Bounds without integrals for a sextic potential in two dimensions

(a) A particle in two dimensions has H = −∇² + V with V = 2r⁶ (ħ²/2m = 1). E₀ is its lowest energy. Enclose E₀ between the extremes of local energies.
(b) E₀ is its lowest energy with angular momentum ℓ = 1. The rest is as in (a).

Bounds are rounded outwards (lower ones down, upper ones up). Gaps and percentages come from the rounded numbers as printed.

(a) The ground state has no node, so work among radial states. Here ∇²ψ = ψ″ + ψ′/r, with weight r.

The positive function φ = exp(−∫W dr) has the local energy U = Hφ/φ = V + div W − W², where div W = W′ + W/r. Barta's inequality gives E₀ ≥ inf U. If φ has finite energy, its energy is an average of U, so E₀ ≤ sup U too.

With W = br³ + ar, U = (2 − b²)r⁶ − 2abr⁴ + (4b − a²)r² + 2a, and inf U is largest near a = 1.48 and b = 0.817. For W = 4r³/5 + 37r/25,
  div W = 16r²/5 + 74/25 and W² = 16r⁶/25 + 296r⁴/125 + 1369r²/625
  U = 34r⁶/25 − 296r⁴/125 + 631r²/625 + 74/25
  U − 44/15 = 34r⁶/25 − 296r⁴/125 + 631r²/625 + 2/75 = (r² − 9/10)²(34r²/25 + 1/500) + (39/500)(r² − 17/30)² ≥ 0
so E₀ ≥ 44/15 > 2.93.

The same form can make sup U small instead. For W = 3r³/2 + 3r/2,
  div W = 6r² + 3 and W² = 9r⁶/4 + 9r⁴/2 + 9r²/4
  U = −r⁶/4 − 9r⁴/2 + 15r²/4 + 3
  121/32 − U = r⁶/4 + 9r⁴/2 − 15r²/4 + 25/32 = (9/2)(r² − 5/12)² + r⁶/4 ≥ 0
so E₀ ≤ 121/32 < 3.79. Here φ = e^(−3r⁴/8 − 3r²/4) decays.

So 2.93 ≤ E₀ ≤ 3.79, a gap of 28% of the zero-point energy. Numerically (uncertified) E₀ ≈ 3.103. On the same scale the lower bound misses it by 5.6%, and the upper by 22%.

(b) Writing ψ = re^(iθ)f(r) makes f a radial function in 4 dimensions, with ∇²f = f″ + 3f′/r and weight r³.

The positive function φ = exp(−∫W dr) has the local energy U = Hφ/φ = V + div W − W², where div W = W′ + 3W/r.

With W = br³ + ar, U = (2 − b²)r⁶ − 2abr⁴ + (6b − a²)r² + 4a, and inf U is largest near a = 1.81 and b = 0.816. For W = 4r³/5 + 9r/5,
  div W = 24r²/5 + 36/5 and W² = 16r⁶/25 + 72r⁴/25 + 81r²/25
  U = 34r⁶/25 − 72r⁴/25 + 39r²/25 + 36/5
  U − 36/5 = 34r⁶/25 − 72r⁴/25 + 39r²/25 = (34/25)r²(r² − 18/17)² + 3r²/85 ≥ 0
so E₀ ≥ 36/5 = 7.2.

The same form can make sup U small instead. For W = 3r³/2 + 3r/2,
  div W = 9r² + 6 and W² = 9r⁶/4 + 9r⁴/2 + 9r²/4
  U = −r⁶/4 − 9r⁴/2 + 27r²/4 + 6
  273/32 − U = r⁶/4 + 9r⁴/2 − 27r²/4 + 81/32 = (9/2)(r² − 3/4)² + r⁶/4 ≥ 0
so E₀ ≤ 273/32 < 8.54. Here φ = e^(−3r⁴/8 − 3r²/4) decays.

So 7.20 ≤ E₀ ≤ 8.54, a gap of 18% of the height above the bottom of the well. Numerically (uncertified) E₀ ≈ 7.490. On the same scale the lower bound misses it by 3.9%, and the upper by 14%.